The low levels of LiHe₃H₃¹¹⁺ as a piece of the diamond lattice

Nuclei 1–7, of charges 1, 3, 2, 1, 1, 2, 2, are fixed at (0,2,1), (1,1,2), (1,3,0), (2,0,1), (2,2,3), (3,1,0) and (3,3,2), in units of 1/√3. An electron in ℝ³, at distances r₁, …, r₇ from them, has H = −½Δ − 1/r₁ − 3/r₂ − 2/r₃ − 1/r₄ − 1/r₅ − 2/r₆ − 2/r₇ in atomic units. Which levels lie below −5.445, and in what order?

Bounds are rounded outwards (lower ones down, upper ones up). Gaps come from the printed bounds.

The point group C₃v makes the sites within {1,4,5} and {3,6,7} equivalent. Its 3 symmetry sectors are named here by a function that belongs to each, about the centroid, (s) being the invariant one; (x−y) is 2-fold. The second level of (s) is called 2(s). One s orbital on each of the 7 sites spans 3×(s) and 2×(x−y).

The table gives the distances Rᵢⱼ and, from their unrounded values, the potential of the other charges Zⱼ and ⟨H⟩ (rounded up) in each nucleus's own 1s orbital.
site | to 1 | to 2 | to 3 | to 4 | to 5 | to 6 | to 7 | Σ Zⱼ/Rᵢⱼ | 1s energy
1 | 0 | 1 | 1 | 1.63 | 1.63 | 1.91 | 1.91 | 8.31 | −7.20
2 | 1 | 0 | 1.63 | 1 | 1 | 1.63 | 1.63 | 6.67 | −11.1
3 | 1 | 1.63 | 0 | 1.91 | 1.91 | 1.63 | 1.63 | 6.33 | −8.24

By Birman–Schwinger, the levels below −(3.3)²/2 are as many as the eigenvalues above 3.3 of Σ ZᵢPᵢₙ/n, where Zᵢ is site i's charge and Pᵢₙ projects on its shell n of Sturmians (hydrogen orbitals with exponent 3.3) in the inner product of −½Δ + 5.445. Past shell N, replacing 1/n by 0 can only lower that count, and by 1/(N+1) only raise it. The larger count is finite once 12/(N+1) < 3.3, from N = 3 on. Interval arithmetic gives these numbers of levels in each sector, and of states in all:
N | (s) | (x−y) | others | states | time
2 | ≥1 | ≥0 | ≥0 | ≥1 | 10 ms
3 | 2–9 | 0–9 | 0–1 | 2–28 | 30 ms
4 | 2–6 | 1–3 | 0 | 4–12 | 40 ms
6 | 4 | 3 | 0 | 10 | 90 ms
So exactly 10 states, not counting spin, lie below −5.445.

Moving the exponent from 3.3 until a count changes encloses each level E.
level | N=4 (0.3 s) | N=6 (0.5 s) | N=10 (3.8 s) | functions | last gap/(−E)
1(s) | [−12.5, −9.9] | [−11.65, −10.98] | [−11.43, −11.26] | 534 | 2%
2(s) | [−9.62, −7.54] | [−9.20, −8.78] | [−9.067, −8.976] | 534 | 1%
3(s) | [−7.54, −4.71] | [−6.63, −6.05] | [−6.43, −6.31] | 534 | 2%
4(s) | [−6.64, −4.32] | [−6.25, −5.98] | [−6.188, −6.161] | 534 | 0.4%
1(x−y) | [−8.86, −6.94] | [−8.42, −8.16] | [−8.333, −8.279] | 896 | 0.7%
2(x−y) | [−7.36, −4.41] | [−6.74, −6.30] | [−6.624, −6.556] | 896 | 1%
3(x−y) | [−6.03, −4.08] | [−5.78, −5.62] | [−5.751, −5.738] | 896 | 0.2%
Of 12 pairs of levels in different sectors, these columns order 6, 11 and 12. N = 10 proves 1(s) < 2(s) < 1(x−y) < 2(x−y) < 3(s) < 4(s) < 3(x−y).

The first excitation, to 2(s), costs between 2.19 and 2.46.

With all lengths times 2, N = 10 gives 1(s) in [−8.21, −7.40], 2(s) in [−5.51, −5.32], 1(x−y) in [−5.36, −5.10], 2(x−y) in [−4.68, −4.56], 3(s) in [−4.92, −4.63], 4(s) in [−4.24, −4.16] and 3(x−y) in [−3.883, −3.855]. These enclosures don't show that any pair changes order.